Contact forces on a line: energy bounds for AAAABB with masses 4 : 1

Particles on a continuous line, at zero total momentum, have H = Σpᵢ²/2mᵢ − Σgᵢⱼ δ(xᵢ − xⱼ), with ħ = 1, masses m_A = 4 and m_B = 1, and couplings g_AA = 1, g_AB = 1 and g_BB = −1. Like particles are bosons. Bound the bottom E of the spectrum of AAAABB, and test its stability.

Bounds given as decimals are rounded outwards (lower ones down, upper ones up), and decimal values of ε down. Percentages come from the printed numbers.

Pairs. If the kinetic energy is shared out as Σaᵢⱼpᵢⱼ², with pᵢⱼ conjugate to xᵢ − xⱼ, each attractive pair contributes at least −g²/4a. With μ the reduced mass, the naive a = 1/(10μ) drops the pairs' overall motion, and Hall and Post's a = (mᵢ + mⱼ)/(2μΣm) does not. Their optimized version also mixes spectators' momenta into each pᵢⱼ (particles are numbered alphabetically). Percentages are gaps to the best upper bound, relative to its size.
The attractive pairs AA and AB get a = (1/20, 1/8) and E ≥ 6 × (−5) + 8 × (−2) = −46 (149%), or a = (1/9, 25/144) and E ≥ 6 × (−9/4) + 8 × (−36/25) = −1251/50 (35%). With p₁₂ = (p₁ − p₂)/2 and p₁₅ = (p₁ − p₅)/2 + (55/178)(p₂ + p₃ + p₄) + (59/178)p₆, the shares can be a = (0.1118, 0.1807), rounded down, and E ≥ −24.49 (33%).

Orderings. Cut space into the orderings of the particles, and split each contact's g into shares y and y′ for the two orderings that meet there. In one ordering, give the particles numbers u that step up by y from left to right. Completing the squares |∂ᵢΨ + 2mᵢuᵢΨ|², with Σmu shifted to 0, absorbs those shares and leaves the energy ε = −2[Σmu² − (Σmu)²/Σm], so E ≥ min ε. One choice is y = g/2. Another is Barta's, 2mᵢuᵢ = −∂ᵢ ln ψ for ψ = exp(−Σκᵢⱼ|xᵢ − xⱼ|) with κ = μg, and then ε is ψ's local energy. Mirror images are counted together.
Here κ = 2 (AA), 4/5 (AB) and −1/2 (BB).
ordering | ε for y = g/2 | 2mu from ψ | its ε
AAAABB | −497/36 | −38/5, −18/5, 2/5, 22/5, 37/10, 27/10 | −21.77
AAABAB | −23 | −38/5, −18/5, 2/5, 21/10, 6, 27/10 | −19.21
AAABBA | −401/36 | −38/5, −18/5, 2/5, 21/10, 11/10, 38/5 | −18.89
AABAAB | −97/4 | −38/5, −18/5, 1/2, 2, 6, 27/10 | −17.61
AABABA | −31 | −38/5, −18/5, 1/2, 2, 11/10, 38/5 | −17.29
AABBAA | −41/4 | −38/5, −18/5, 1/2, −1/2, 18/5, 38/5 | −17.93
ABAAAB | −22 | −38/5, −11/10, −2, 2, 6, 27/10 | −16.97
ABAABA | −113/4 | −38/5, −11/10, −2, 2, 11/10, 38/5 | −333/20
BAAAAB | −65/4 | −27/10, −6, −2, 2, 6, 27/10 | −17.29
Halving is limited by AABABA, where u = (0, 1/2, 1, 3/2, 2, 5/2) and E ≥ −2[40 − 21²/18] = −31 (68%). Barta's choice is limited by AAAABB, and gives E ≥ −21.77 (18%).

Best shares. Maximizing min ε, with y + y′ ≥ g at each contact, is a convex problem, whose solution is rounded here. The last column compares its multipliers with the orderings' probabilities in the best one-term trial state, each rounded so that they add up to 1.
ordering | y | ε | probability
AAAABB | 0.5, 0.5, 0.5, 1.024, −0.5 | −18.51 | 0.228 / 0.200
AAABAB | 0.5, 0.5, 0.766, −0.024, 0.494 | −18.52 | 0.137 / 0.132
AAABBA | 0.5, 0.5, 0.907, −0.5, 0.506 | −18.53 | 0.046 / 0.047
AABAAB | 0.5, 0.523, 0.234, 0.5, 0.555 | −18.52 | 0.129 / 0.132
AABABA | 0.5, 0.643, 0.093, 0.287, 0.445 | −18.50 | 0.043 / 0.047
AABBAA | 0.5, 0.713, −0.5, 0.713, 0.5 | −18.52 | 0.017 / 0.019
ABAAAB | 0.291, 0.477, 0.5, 0.5, 0.606 | −18.51 | 0.158 / 0.164
ABAABA | 0.394, 0.357, 0.5, 0.357, 0.394 | −18.51 | 0.027 / 0.029
BAAAAB | 0.709, 0.5, 0.5, 0.5, 0.709 | −18.52 | 0.215 / 0.230
So E ≥ −18.53, and with six decimals in y, E ≥ −18.512 (0.23%, 0.1 s).

Upper bounds. The state exp(−Σ c × gap between neighbours) is continuous if each rate c depends only on the two groups that the gap separates, and an ordering then has weight Π1/c, as does its mirror image.
Barta's ψ has c = 38/5 (A|AAABB), 27/10 (B|AAAAB), 56/5 (AA|AABB), 87/10 (AB|AAAB), 32/5 (BB|AAAA), 54/5 (AAA|ABB) and 107/10 (AAB|AAB), and the weighted mean of its unrounded ε gives E ≤ −18.40. Rates (7.6, 2.7, 11, 8.9, 5.9, 11, 11) give −18.410, and a sum of six such terms gives −18.470 (6.1 s).

Result. The same method bounds the fragments, whose energies are the break-up thresholds. For the whole cluster, −18.512 ≤ E ≤ −18.470. The thresholds obey E(AAAAB) ≥ −14.824, E(AAAA) + E(BB) ≥ −10.000, E(AAABB) ≥ −8.783 and E(AAAB) + E(AB) ≥ −7.214, and the rest are no lower than the last, so AAAABB is stable by at least 3.6.